Density-matrix conditions for a seven-site cluster with 15 bonds in the Hubbard model

The seven sites have one orbital each, and the 15 bonds are 1–2–3–4–5, 1–4, 1–6, 1–7, 2–4, 2–5, 2–6, 2–7, 3–6, 3–7, 4–6 and 4–7. The Hamiltonian is H = −t Σ hᵢⱼ + U Σ nᵢ↑nᵢ↓, where hᵢⱼ = Σσ (c†ᵢσ cⱼσ + h.c.) hops along a bond. Here t = −1 and U = 4, so energies are in units of |t|.

We bound E₀, the lowest energy of this finite lattice model with nine electrons and any spin, by minimizing ⟨H⟩ under conditions that every two-electron density matrix obeys. The dual solutions are verified in interval arithmetic.

Bounds are rounded outwards (lower ones down, upper ones up, after a tiny safety margin that can shift even round values). Gaps, gains and their percentages come from the printed numbers.

The one-electron levels are −2 (twice), −1, 0 (twice), 0.438 and 4.562, so nine free electrons leave an open shell, with three in the two orbitals at 0. The best determinant found, with Sᶻ = 3/2, gives E₀ ≤ 0.273 and a Lanczos vector of spin 3/2 over 735 determinants gives E₀ ≤ −0.037, a correlation energy of 0.310.

Averaged over spin rotations and the 16 permutations of the sites that preserve H, the one- and two-electron density matrices have 114 distinct entries, which fix ⟨H⟩ and are tied by ⟨Σnᵢ⟩ = 9 and ⟨c†c(Σnᵢ − 9)⟩ = 0. Condition D asks for ⟨A†A⟩ ≥ 0 for every combination A of products cc, which gives blocks of 28 singlet and 21 triplet pairs. Alone, it lets all 36 electron pairs take the ground state of two electrons with the one-body terms divided by 8. That energy is at least −0.4426 for a singlet and −0.5001 for a triplet, so E₀ ≥ 36×(−0.5001) = −18.0036. This puts 4.50 electrons in one orbital.

Q does the same for c†c†, and G for c†c less a constant, with 49 charge and 49 spin operators. T1 and T2 ask for ⟨A†A + AA†⟩ ≥ 0 with A made of ccc or of c†cc, in which three-electron terms cancel; T2 has 343 spin-½ and 147 spin-3/2 operators. Symmetry splits the blocks further.

conditions | largest block | seconds | E₀ ≥ | gap/correlation energy
DQ | 10 | 0.09 | −0.777 | 239%
DG | 13 | 0.1 | −0.938 | 291%
DQG | 13 | 0.1 | −0.313 | 89%
DQG + T1 | 22 | 0.2 | −0.254 | 70%
DQG + T2 terms within a bond | 24 | 0.1 | −0.312 | 89%
DQG + T2 terms on any two sites | 33 | 0.2 | −0.297 | 84%
DQG + T1 + T2 | 69 | 0.8 | −0.142 | 34%
DQG at Sᶻ = ½, without the spin average | 25 | 0.3 | −0.220 | 59%

The optima found violate the missing conditions by these lowest eigenvalues, for A with a unit vector of coefficients over distinct products of spin orbitals.

optimum | Q (singlet, triplet) | G (charge, spin) | T1 (spin ½, 3/2) | T2 (spin ½, 3/2)
D | −3.5, −1.2 | −16, −3.8 | −3.5, −1.2 | −16, −3.8
DQ | imposed | −0.13, −0.079 | −0.17, −0.026 | −0.21, −0.13
DG | −0.23, −0.023 | imposed | −0.22, −0.022 | −0.31, −0.089
DQG | imposed | imposed | −0.20, −0.0040 | −0.24, −0.020
DQG + T1 | imposed | imposed | imposed | −0.016, −0.018

A most violated T2 operator at the DQG optimum has 12%, 47% and 41% of its weight on one, two and three sites. Of the 0.171 that T1 and T2 gain together, T1 alone brings 35% and T2 within bonds 1%. Taking one block out of DQG lowers its unrounded bound by 0.580 for Q's singlets, 0.280 for G's spin block, 0.057 for G's charge block, 0.016 for Q's triplets and 0.006 for D's singlets, and by under 0.001 for D's triplets. Some of the uncertified optimal moments compare with the symmetry-averaged trial state's as follows.

moment | DQ | DQG | all five | trial state
⟨n₁⟩ | 1.228 | 1.208 | 1.211 | 1.211
⟨n₂⟩ | 1.468 | 1.496 | 1.498 | 1.500
⟨n₅⟩ | 1.153 | 1.174 | 1.162 | 1.156
⟨n₁↑n₁↓⟩ | 0.241 | 0.239 | 0.249 | 0.257
⟨n₂↑n₂↓⟩ | 0.476 | 0.522 | 0.531 | 0.537
⟨n₅↑n₅↓⟩ | 0.165 | 0.190 | 0.178 | 0.176
⟨h₁₂⟩ | −0.546 | −0.572 | −0.579 | −0.586
⟨h₁₆⟩ | −0.598 | −0.562 | −0.559 | −0.555
⟨h₂₄⟩ | −0.960 | −0.940 | −0.952 | −0.970
⟨h₂₅⟩ | −0.691 | −0.653 | −0.632 | −0.631
⟨S₁·S₂⟩ | −0.070 | −0.050 | −0.051 | −0.051
⟨S₁·S₆⟩ | −0.149 | −0.160 | −0.093 | 0.037
⟨S₂·S₄⟩ | −0.206 | −0.123 | −0.113 | −0.114
⟨S₂·S₅⟩ | −0.127 | −0.078 | −0.070 | −0.060
natural occupation 4 | 1.104 | 1.027 | 1.030 | 1.003
natural occupation 5 | 1.104 | 1.027 | 1.030 | 1.000
natural occupation 6 | 0.894 | 0.994 | 0.995 | 1.000

As U varies, the first three rungs give these lower bounds.

U | best determinant | trial spin | E₀ ≤ | DQ | DG | DQG | last gap/correlation energy
−4 | −22.736 | 1/2 | −23.172 | −50.244 | −24.486 | −24.338 | 267%
1 | −7.069 | 3/2 | −7.092 | −7.260 | −7.283 | −7.132 | 174%
2 | −4.598 | 3/2 | −4.685 | −5.011 | −4.988 | −4.789 | 120%
4 | 0.273 | 3/2 | −0.037 | −0.777 | −0.938 | −0.313 | 89%
8 | 9.582 | 1/2 | 8.768 | 7.428 | 6.010 | 8.212 | 68%
16 | 26.982 | 1/2 | 25.537 | 23.576 | 18.001 | 24.646 | 62%